The transverse-field Ising model on a ring of 10 with one edge capped, at Γ = 0.5

With Pauli matrices on 11 sites, H = C − Γ Σ Xᵢ and C = Σ J ZᵢZⱼ over 12 bonds:
J = 2 on 1–10, 1–11, 2–3, 2–11, 5–6, 7–8
J = 1 on 1–2, 4–5, 6–7, 8–9
J = −1 on 3–4, 9–10
Bound the lowest energy E₀.

Bounds are rounded outwards (lower ones down, upper ones up), and the values g(b) are rounded down before they are summed. Errors come from the printed bounds.

C is least, −14, in 14 configurations, such as {1,3,4,6,8} down, which frustrates 2–11. So −14 − 11×0.5 = −19.5 ≤ E₀ ≤ −14. Give each site half of its bonds' energy, of size at most ½Σ|J|. Xᵢ anticommutes with that, so E₀ ≥ −2×√(0.5² + 1²) − 6×√(0.5² + 1.5²) − √(0.5² + 2²) − 2×√(0.5² + 2.5²) ≥ −18.884. That ignores frustration. Sharing out only 0.4C, and bounding the rest by C's minimum, E₀ ≥ −0.6×14 − 2×√(0.5² + 0.4²) − 6×√(0.5² + 0.6²) − √(0.5² + 0.8²) − 2×√(0.5² + 1²) ≥ −17.547.

No off-diagonal element is positive, so E₀ ≥ min Hψ/ψ over configurations, for any ψ > 0 (Barta). Take ψ = r^(C/2) with r = 0.624. If flipping site i raises C by 2bᵢ, then Hψ/ψ = Σ g(bᵢ) with g(b) = −b/2 − 0.5×0.624ᵇ, which is at least −2.548 at b = 5, −2.076 at 4, −1.622 at 3, −1.195 at 2, −0.812 at 1, −0.5 at 0, −0.302 at −1, −0.285 at −2, −0.558 at −3, −1.298 at −4, −2.786 at −5. The worst configuration at each value of C:
C | configurations | down spins of the worst | Hψ/ψ
−14 | 14 | {1,3,4,6,8} | g(5) + 6g(3) + 2g(2) + g(1) + g(0) ≥ −15.982
−12 | 8 | {1,2,3,4,6,8} | g(4) + 6g(3) + 2g(2) + 2g(−1) ≥ −14.802
−10 | 60 | {1,3,6,8} | g(5) + 4g(3) + g(2) + 3g(1) + g(0) + g(−2) ≥ −13.452
−8 | 160 | {1,4,6,8} | g(5) + 5g(3) + g(2) + 2g(0) + 2g(−3) ≥ −13.969
−6 | 116 | {1,2,5,6,7,8} | g(4) + 4g(3) + 2g(2) + 2g(−1) + 2g(−3) ≥ −12.674
−4 | 216 | {3,4,6,8} | 5g(3) + 2g(2) + 2g(−1) + g(−4) + g(−5) ≥ −15.188
−2 | 380 | {1,2} | g(4) + 4g(3) + 2g(0) + 4g(−3) ≥ −11.796
0 | 256 | {3,4,6,8,9} | 4g(3) + g(2) + g(1) + g(−1) + g(−2) + g(−3) + g(−4) + g(−5) ≥ −13.724
2 | 208 | {4,6,8} | 4g(3) + g(2) + g(0) + g(−1) + g(−3) + g(−4) + 2g(−5) ≥ −15.913
4 | 248 | {5,6,8} | 2g(3) + 2g(2) + 4g(−1) + g(−4) + 2g(−5) ≥ −13.712
6 | 180 | {4,5,7,9} | 3g(3) + g(1) + g(0) + g(−2) + 2g(−3) + g(−4) + 2g(−5) ≥ −14.449
8 | 96 | {4,5,6,8} | 2g(3) + g(2) + 2g(−1) + g(−2) + 2g(−3) + g(−4) + 2g(−5) ≥ −13.314
10 | 44 | {4,5,8,9} | 4g(1) + 2g(−2) + 2g(−3) + g(−4) + 2g(−5) ≥ −11.804
12 | 40 | {4,5,6,7,9} | g(3) + g(1) + g(0) + g(−2) + 4g(−3) + g(−4) + 2g(−5) ≥ −12.321
14 | 20 | {4…8} | g(2) + 2g(−1) + g(−2) + 4g(−3) + g(−4) + 2g(−5) ≥ −11.186
18 | 2 | {4…9} | 2g(−2) + 6g(−3) + g(−4) + 2g(−5) ≥ −10.788
So Barta's bound is E₀ ≥ −15.982.

The eigenvector certifies −15.13371 ≤ E₀ ≤ −15.13370. It has mean X ≈ 0.32, and weight ≈ 0.85 on the 14 minima of C. Optimized Barta and Rayleigh bounds, with sizes counted after symmetry, and errors from that upper end relative to the 1.1337 that it gains below −14:
  log ψ ∝ C (1 parameter): −15.975 (74%) and −14.850 (25%)
  a weight per bond (7 parameters): −15.601 (41%) and −14.922 (19%)
  + ZᵢZⱼ at distance 2 (13 parameters, 0.1 s): −15.248 (10%) and −15.089 (3.9%)
  + all ZᵢZⱼ (30 parameters, 0.1 s): −15.201 (5.9%) and −15.108 (2.3%)
  + any function of each bᵢ (31 parameters, 0.1 s): −15.194 (5.3%) and −15.109 (2.2%)
Minimizing ⟨H⟩ subject only to ⟨O†O⟩ ≥ 0 needs no enumeration. It gives −16.349 (107%; 96 moments) with O spanned by 1 and single Paulis, −16.172 (92%; 179 moments) with bond ZZ too and −15.943 (71%; 986 moments, 0.7 s) with all bond strings.

The two simple lower bounds at other fields, each retuned, with wC shared out among the sites and the rest bounded by C's minimum:
Γ | w | anticommutation ≥ | r | Barta ≥ | E₀ ≤
0.25 | 0.2 | −15.78 | 0.54 | −14.78 | −14.40
1 | 0.75 | −21.09 | 0.72 | −19.19 | −17.50
3 | 1 | −37.87 | 0.8628 | −37.06 | −35.36
10 | 1 | −111.59 | 0.9525 | −111.37 | −110.73